Shifting the density of three strictly correlated atoms on 6 sites of a square lattice

A finite lattice model has three atoms, at most one per site. The sites are A (0,0), B (1,0), C (0,1), D (1,1), E (0,2), F (1,2):

  A B
  C D
  E F

The soft-core pair energy 100/(1 + r⁶/27) is rounded to w = 96, 77, 30, 18 at squared distances r² = 1, 2, 4, 5. For 0 ≤ x ≤ 0.8 the mean occupations are ρ = A 0.3, B 0.2 + x, C 0.9, D 1 − x, E 0.3, F 0.3. A plan is a mixture of configurations (lists of occupied sites) with these means, and V(x) is the least mean repulsion of any plan.

The pair energies are
   B  C  D  E  F
A 96 96 77 30 18
B    77 96 18 30
C       96 96 77
D          77 96
E             96

Lower bounds. For a potential u on the sites, let c be the least of repulsion minus summed u over the 20 configurations. Averaging over a plan gives V(x) ≥ c + Σ u_i ρ_i(x), a line of slope u_B − u_D. Each u below is optimal at the stated x, and a configuration that attains c is in brackets.
1. At x = 0, u = (0, 0, 85, 85, 0, 0) has c = 269 − 170 = 99 (ACD) and Σuρ = 161.5 − 85x, so V ≥ 260.5 − 85x.
2. At x = 0.8, u = (85, 85, 132, 85, 7, 0) has c = 269 − 302 = −33 (ABC) and Σuρ = 248.4, so V ≥ 215.4.
3. Lines 1 and 2 cross at x ≈ 0.53, where u = (45, 45, 92, 85, 7, 0) has c = 144 − 97 = 47 (ABE) and Σuρ = 192.4 − 40x, so V ≥ 239.4 − 40x.
4. Lines 1 and 3 cross at x ≈ 0.47, where u = (7, 7, 92, 85, 7, 0) has c = 269 − 184 = 85 (ACD) and Σuρ = 173.4 − 78x, so V ≥ 258.4 − 78x.

Upper bounds. At both ends, and wherever the highest line changes, a plan attains it:
x = 0: 0.3 CDF + 0.2 ACD + 0.2 BCD + 0.2 CDE + 0.1 ADE costs 0.3·269 + 0.2·269 + 0.2·269 + 0.2·269 + 0.1·184 = 260.5.
Lines 1 and 4, x = 2.1/7 = 0.3: 0.3 BCF + 0.2 ACD + 0.2 BCD + 0.2 CDE + 0.1 ADE costs 0.3·184 + 0.2·269 + 0.2·269 + 0.2·269 + 0.1·184 = 235.
Lines 4 and 3, x = 19/38 = 0.5: 0.3 BCF + 0.2 ACD + 0.2 BCD + 0.2 BCE + 0.1 ADE costs 0.3·184 + 0.2·269 + 0.2·269 + 0.2·191 + 0.1·184 = 219.4.
Lines 3 and 2, x = 24/40 = 0.6: 0.3 BCF + 0.2 ACD + 0.2 BCD + 0.2 BCE + 0.1 ABE costs 0.3·184 + 0.2·269 + 0.2·269 + 0.2·191 + 0.1·144 = 215.4.
x = 0.8: 0.3 BCF + 0.2 ABC + 0.2 BCD + 0.2 BCE + 0.1 ABE costs 0.3·184 + 0.2·269 + 0.2·269 + 0.2·191 + 0.1·144 = 215.4.
Mixing neighbouring plans attains it in between, so V is exact throughout. Its greatest sag below its end-to-end chord is 12.91, and relative to that the largest gap was 22% with 2 lines and 9.2% with 3.

At a kink two potentials are optimal, so their difference stops a combination of counts n from fluctuating:
x | slope | in every optimal plan
0.3 | −85 → −78 | n(DF) = 1
0.5 | −78 → −40 | n(AB) = 1
0.6 | −40 → 0 | n(ABC) = 2
For any bias b between −40 and 0, V(x) − bx is least at x = 0.6.